Two-sided bounds on the three lowest ³S levels of the two-electron ion with Z = 1.25

Two electrons move in continuous space around a fixed nucleus of charge 1.25. In atomic units,
H = p₁²/2 + p₂²/2 − 1.25/r₁ − 1.25/r₂ + 1/r₁₂.
The ³S sector has L = 0, even parity and antisymmetry in the positions of 1 and 2. Its continuum starts at E∞ = −0.78125, the 1s energy of the one-electron ion. Enclose its lowest levels E₁ ≤ E₂ ≤ E₃, relative to the binding energies Bₖ = E∞ − Eₖ.

Bounds and the final ranges are rounded outwards (lower ends down, upper ends up). Gaps, shortfalls and percentages come from the printed numbers, unless stated otherwise.

Dropping the repulsion. Removing the positive term 1/r₁₂ lowers every level and leaves the hydrogenic energies −0.78125/n₁² − 0.78125/n₂², of which those with both particles above 1s lie in the continuum. So E₁ ≥ −0.9765625 (1s2s), E₂ ≥ −0.8680556 (1s3s), E₃ ≥ −0.8300782 (1s4s) and E₄ ≥ −0.8125000 (1s5s). These products are antisymmetrized. The radial functions begin 1s ∝ exp(−1.25r), 2s ∝ (1 − 0.625r) exp(−0.625r), 3s ∝ (1 − (5/6)r + 0.116r²) exp(−(5/12)r), 4s ∝ (1 − 0.9375r + 0.195r² − 0.0102r³) exp(−0.3125r) and 5s ∝ (1 − r + 0.25r² − (1/48)r³ + 5.21e-4r⁴) exp(−0.25r).

Bazley's projection. Part of the repulsion can be put back: summed over the lowest j of these states, Cauchy–Schwarz gives 1/r₁₂ ≥ Σ |m⟩(D⁻¹)ₘₙ⟨n| with Dₘₙ = ⟨m|r₁₂|n⟩. For 1s2s, 1s3s, 1s4s and 1s5s,
D ≈ [5.01, −1.42, −0.594, −0.358; −1.42, 10.9, −3.01, −1.23; −0.594, −3.01, 19.3, −5.10; −0.358, −1.23, −5.10, 30.0],
D⁻¹ ≈ [0.211, 0.0317, 0.0130, 0.00603; 0.0317, 0.102, 0.0189, 0.00778; 0.0130, 0.0189, 0.0580, 0.0108; 0.00603, 0.00778, 0.0108, 0.0356],
whose diagonal keeps 90%, 87%, 84% and 78% of their mean repulsions 0.235, 0.117, 0.0691 and 0.0454. Adding such a matrix, unrounded, to the j energies and diagonalizing gives the bounds below, for some of the j tried. States left out keep their energies, and are named in brackets where they set a bound.
j | up to | E₁ ≥ | E₂ ≥ | E₃ ≥ | E₄ ≥
1 | 1s2s | −0.8680556 (1s3s) | −0.8300782 (1s4s) | −0.8125000 (1s5s) | −0.8029514 (1s6s)
2 | 1s3s | −0.8300782 (1s4s) | −0.8125000 (1s5s) | −0.8029514 (1s6s) | −0.7980774
3 | 1s4s | −0.8125000 (1s5s) | −0.8029514 (1s6s) | −0.7986597 | −0.7971939 (1s7s)
4 | 1s5s | −0.8029514 (1s6s) | −0.7986637 | −0.7971939 (1s7s) | −0.7934571 (1s8s)
5 | 1s6s | −0.7986637 | −0.7971939 (1s7s) | −0.7934571 (1s8s) | −0.7908951 (1s9s)
10 | 1s11s | −0.7986637 | −0.7869029 | −0.7866754 (1s12s) | −0.7858728 (1s13s)
14 | 1s15s | −0.7986636 | −0.7869029 | −0.7843018 (1s16s) | −0.7840275
15 | 1s16s | −0.7986636 | −0.7869029 | −0.7840275 | −0.7839533 (1s17s)
17 | 1s18s | −0.7986636 | −0.7869029 | −0.7840275 | −0.7834142 (1s19s)
19 | 1s20s | −0.7986636 | −0.7869029 | −0.7840275 | −0.7830216 (1s21s)
20 | 1s21s | −0.7986636 | −0.7869029 | −0.7840275 | −0.7828973
28 | 1s29s | −0.7986636 | −0.7869029 | −0.7840275 | −0.7828973

Temple and Lehmann. Take the bound on E₄, rounded down, as ρ = −0.7829. No level lies between E₃ and ρ, so (H − E₃)(H + 0.7829) ≥ 0. Any ψ with ⟨H⟩ < −0.7829 and variance σ² then gives E₃ ≥ ⟨H⟩ − σ²/(−0.7829 − ⟨H⟩). Temple's bound uses the third Rayleigh–Ritz function, and Lehmann's the function that maximizes the right-hand side, among
ψ = P(Ω) exp(−1.25r₁ − 0.094r₂) + P(Ω − 2) exp(−1.25r₁ − 0.34r₂) + P(Ω − 2) exp(−1.4r₁ − 1.4r₂) − (1 ↔ 2),
where each P(n) is any polynomial of degree n in r₁, r₂, r₁₂ (absent for n < 0). For φ = exp(−1.25r₁ − 0.094r₂), with θᵢ the angle at particle i,
Hφ/φ ≈ −0.785668 − 1.156/r₂ + 1/r₁₂,
[H, r₁₂]φ/φ ≈ −2/r₁₂ + 1.25 cos θ₁ + 0.094 cos θ₂,
so a factor 1 + 0.5r₁₂ cancels φ's pole at r₁₂ = 0. In ψ the exchange term adds a node there, which changes that factor to 1 + 0.25r₁₂. The table gives the Ritz upper bound, that function's variance, the two lower bounds, and the gap from Lehmann to Ritz.
Ω | terms | Ritz | σ² | Temple | Lehmann | gap/B₃ | seconds
1 | 4 | 0.0128 | 0.225 | – | – | – | 0.01
2 | 11 | −0.7825 | 2.29e-4 | – | – | – | 0.02
3 | 25 | −0.7839 | 1.84e-5 | −0.803 | −0.7854 | 0.55 | 0.05
4 | 48 | −0.783955 | 1.21e-6 | −0.7852 | −0.784040 | 0.031 | 0.1
5 | 83 | −0.7839570 | 6.46e-8 | −0.784019 | −0.7839654 | 0.0031 | 0.5
6 | 132 | −0.78395713 | 2.48e-9 | −0.7839595 | −0.78395802 | 3.3e-4 | 1
7 | 198 | −0.783957139 | 1.99e-10 | −0.78395733 | −0.783957229 | 3.3e-5 | 3
8 | 283 | −0.783957139 | 2.48e-11 | −0.783957163 | −0.783957153 | 5.2e-6 | 5
Up to Ω = 2 the Ritz value exceeds −0.7829, so no lower bound is given. Interval arithmetic certifies −0.783957153 ≤ E₃ ≤ −0.783957139, and the upper bound gives the scale B₃ ≈ 0.002707.

A certificate of 10 terms:
ψ = (1 − 0.0432r₂ − 0.000234r₂³ + 0.00000629r₂⁴) exp(−1.25r₁ − 0.094r₂) + (−1.17 + 0.0899r₁₂ − 0.0239r₁r₂ + 0.0243r₁r₁₂ − 0.00392r₁₂²) exp(−1.25r₁ − 0.34r₂) + (−0.112r₂r₁₂) exp(−1.4r₁ − 1.4r₂) − (1 ↔ 2)
has ⟨H⟩ ≈ −0.783969 and σ² ≈ 6.04e-7. Subtracting 6.04e-7/0.001069 gives E₃ ≥ −0.78454, which is 0.22 B₃ short of the upper bound. Refitting without each term in turn, with unrounded coefficients, multiplies the shortfall by 1.7, 1.2, 3.3, 4.9, 1.7, 2.1, 1.9, 1.8, 1.6, 1.6. With so few terms the bound is still weaker than Bazley's −0.7840275.

Uncertified moments of three trial functions for E₃, where a cusp is the mean logarithmic slope of ψ at contact:
function | Ritz, Ω = 3 | Lehmann, Ω = 3 | Ritz, Ω = 8
⟨r₁⟩ = ⟨r₂⟩ | 32.00 | 33.62 | 35.26
⟨r₁₂⟩ | 62.81 | 66.04 | 69.34
⟨1/r₁₂⟩ | 0.02209 | 0.01665 | 0.01995
cusp in r₁ (Kato's value: −1.25) | −1.250 | −1.250 | −1.250

Level 2. The lower bound on E₃, rounded down, now serves as ρ = −0.78396, with
ψ = P(Ω) exp(−1.25r₁ − 0.16r₂) + P(Ω − 2) exp(−1.4r₁ − 1.4r₂) − (1 ↔ 2). Its first term has Hφ/φ ≈ −0.79405 − 1.09/r₂ + 1/r₁₂.
Ω | terms | Ritz | σ² | Temple | Lehmann | gap/B₂ | seconds
1 | 4 | −0.7573 | 0.0246 | – | – | – | 0.01
2 | 10 | −0.7860 | 4.33e-5 | −0.808 | −0.797 | 2.0 | 0.02
3 | 21 | −0.7865 | 7.11e-5 | −0.815 | −0.7885 | 0.37 | 0.04
4 | 38 | −0.78668 | 3.33e-6 | −0.7880 | −0.78700 | 0.059 | 0.1
5 | 63 | −0.786692 | 2.58e-6 | −0.78764 | −0.786751 | 0.011 | 0.4
7 | 142 | −0.78669381 | 3.17e-8 | −0.786706 | −0.78669458 | 1.4e-4 | 2
9 | 270 | −0.786693819 | 2.57e-10 | −0.786693914 | −0.786693832 | 2.4e-6 | 5
Up to Ω = 1 the Ritz value exceeds −0.78396, so no lower bound is given. So −0.786693832 ≤ E₂ ≤ −0.786693819, and the upper bound gives the scale B₂ ≈ 0.005444.

A certificate of 9 terms:
ψ = (1 − 1.02r₂ − 0.133r₁₂ + 0.126r₂² + 0.00492r₁₂² − 0.00831r₂³ + 0.00092r₂³r₁₂ − 0.0009r₂²r₁₂² + 0.000293r₂r₁₂³) exp(−1.25r₁ − 0.16r₂) − (1 ↔ 2)
has ⟨H⟩ ≈ −0.78655 and σ² ≈ 5.99e-6. Subtracting 5.99e-6/0.00259 gives E₂ ≥ −0.7889, which is 0.41 B₂ short of the upper bound. Refitted without each term in turn, the shortfall grows by factors of 1.4, 1.5, 1.3, 1.3, 1.2, 1.3, 1.9, 1.8, 1.6. With so few terms the bound is still weaker than Bazley's −0.7869029.

Lehmann's bound on E₂ at Ω = 5, with other proved values of ρ, each rounded down, and its shortfall from the upper bound −0.786693819:
level that ρ bounds, and how | ρ | E₂ ≥ | shortfall/B₂
E₃, Bazley, j = 10 | −0.7866754 | −0.7967 | 1.8
E₃, Bazley, j = 28 | −0.78403 | −0.786752 | 0.011
E₃, as above | −0.78396 | −0.786751 | 0.011

Level 1. The lower bound on E₂, rounded down, now serves as ρ = −0.7867, with
ψ = P(Ω) exp(−1.25r₁ − 0.32r₂) + P(Ω − 2) exp(−1.4r₁ − 1.4r₂) − (1 ↔ 2). Its first term has Hφ/φ ≈ −0.83245 − 0.93/r₂ + 1/r₁₂.
Ω | terms | Ritz | σ² | Temple | Lehmann | gap/B₁ | seconds
0 | 1 | −0.744 | 0.0500 | – | – | – | 0.01
1 | 4 | −0.7949 | 8.64e-4 | −0.91 | −0.832 | 2.3 | 0.01
2 | 10 | −0.7970 | 2.03e-4 | −0.817 | −0.7995 | 0.15 | 0.03
3 | 21 | −0.79739 | 5.60e-5 | −0.8027 | −0.79771 | 0.020 | 0.07
5 | 63 | −0.7974389 | 8.16e-7 | −0.797515 | −0.7974428 | 2.4e-4 | 0.4
7 | 142 | −0.797439344 | 6.36e-9 | −0.79743994 | −0.797439409 | 4.0e-6 | 2
9 | 270 | −0.79743934698 | 8.97e-11 | −0.7974393554 | −0.7974393505 | 2.2e-7 | 5
Up to Ω = 0 the Ritz value exceeds −0.7867, so no lower bound is given. At Ω = 2, by the unrounded values, Lehmann gives up about 3.4e-4 in ⟨H⟩ to cut σ² from 2.03e-4 to 2.76e-5. So −0.7974393505 ≤ E₁ ≤ −0.79743934698, and the upper bound gives the scale B₁ ≈ 0.01619.

A certificate of 8 terms:
ψ = (1 − 1.04r₂ − 0.159r₁ − 0.162r₁₂ + 0.126r₁r₂ − 0.0943r₁r₁₂ − 0.0104r₂³ − 0.00143r₁r₂r₁₂) exp(−1.25r₁ − 0.32r₂) − (1 ↔ 2)
has ⟨H⟩ ≈ −0.79732 and σ² ≈ 1.50e-5. Subtracting 1.50e-5/0.01062 gives E₁ ≥ −0.7988, which is 0.084 B₁ short of the upper bound. Refitted without each term in turn, the shortfall grows by factors of 3.6, 9.5, 1.6, 7.1, 5.0, 4.3, 14, 1.2. With so few terms the bound is still weaker than Bazley's −0.7986636.

What mattered for E₁. With the space at Ω = 5 restricted in one way at a time, the unrounded bounds lie this far from the unrounded Ritz value at Ω = 9, in units of B₁:
restriction | terms | Ritz above | Lehmann below
full space | 63 | 2.5e-5 | 2.1e-4
without exp(−1.4r₁ − 1.4r₂) | 56 | 7.2e-5 | 0.0018
no r₁₂ in P | 25 | 0.018 | 0.44
even powers of r₁₂ in P | 39 | 6.2e-4 | 0.12
P linear in r₁₂ | 42 | 1.0e-4 | 0.017
P quadratic in r₁₂ | 53 | 2.6e-5 | 7.0e-4
exact cusps for each exponential | 42 | 6.5e-4 | 0.019

Bazley's slack. At j = 28, with an eigenvector of about 0.740 1s3s − 0.633 1s2s − 0.23 1s4s + 0.023 1s5s + …, the bound E₁ ≥ −0.7986636 falls short of the best upper bound by 0.076 B₁. By the unrounded bounds, adding the single state 2s3s recovers 0.21% of the shortfall and 2p3p 27%. These gains needn't add, and these states together recover 27%.

What follows. Far out, the outer electron feels −0.25/r, so B = 0.03125/ν² defines an effective quantum number ν. One unit of energy is about 27.211 eV, and the approximate values come from the lower ends. The last 3 columns show how far each lower bound falls short of the best upper one, divided by that level's scale.
k | Bₖ | ≈ Bₖ in eV | ν | no repulsion | Bazley | Lehmann
1 | 0.01618934698 to 0.01618935050 | 0.441 | 1.389 to 1.390 | 11 | 0.076 | 2.2e-7
2 | 0.005443819 to 0.005443832 | 0.148 | 2.395 to 2.396 | 15 | 0.038 | 2.4e-6
3 | 0.002707139 to 0.002707153 | 0.0737 | 3.397 to 3.398 | 17 | 0.026 | 5.2e-6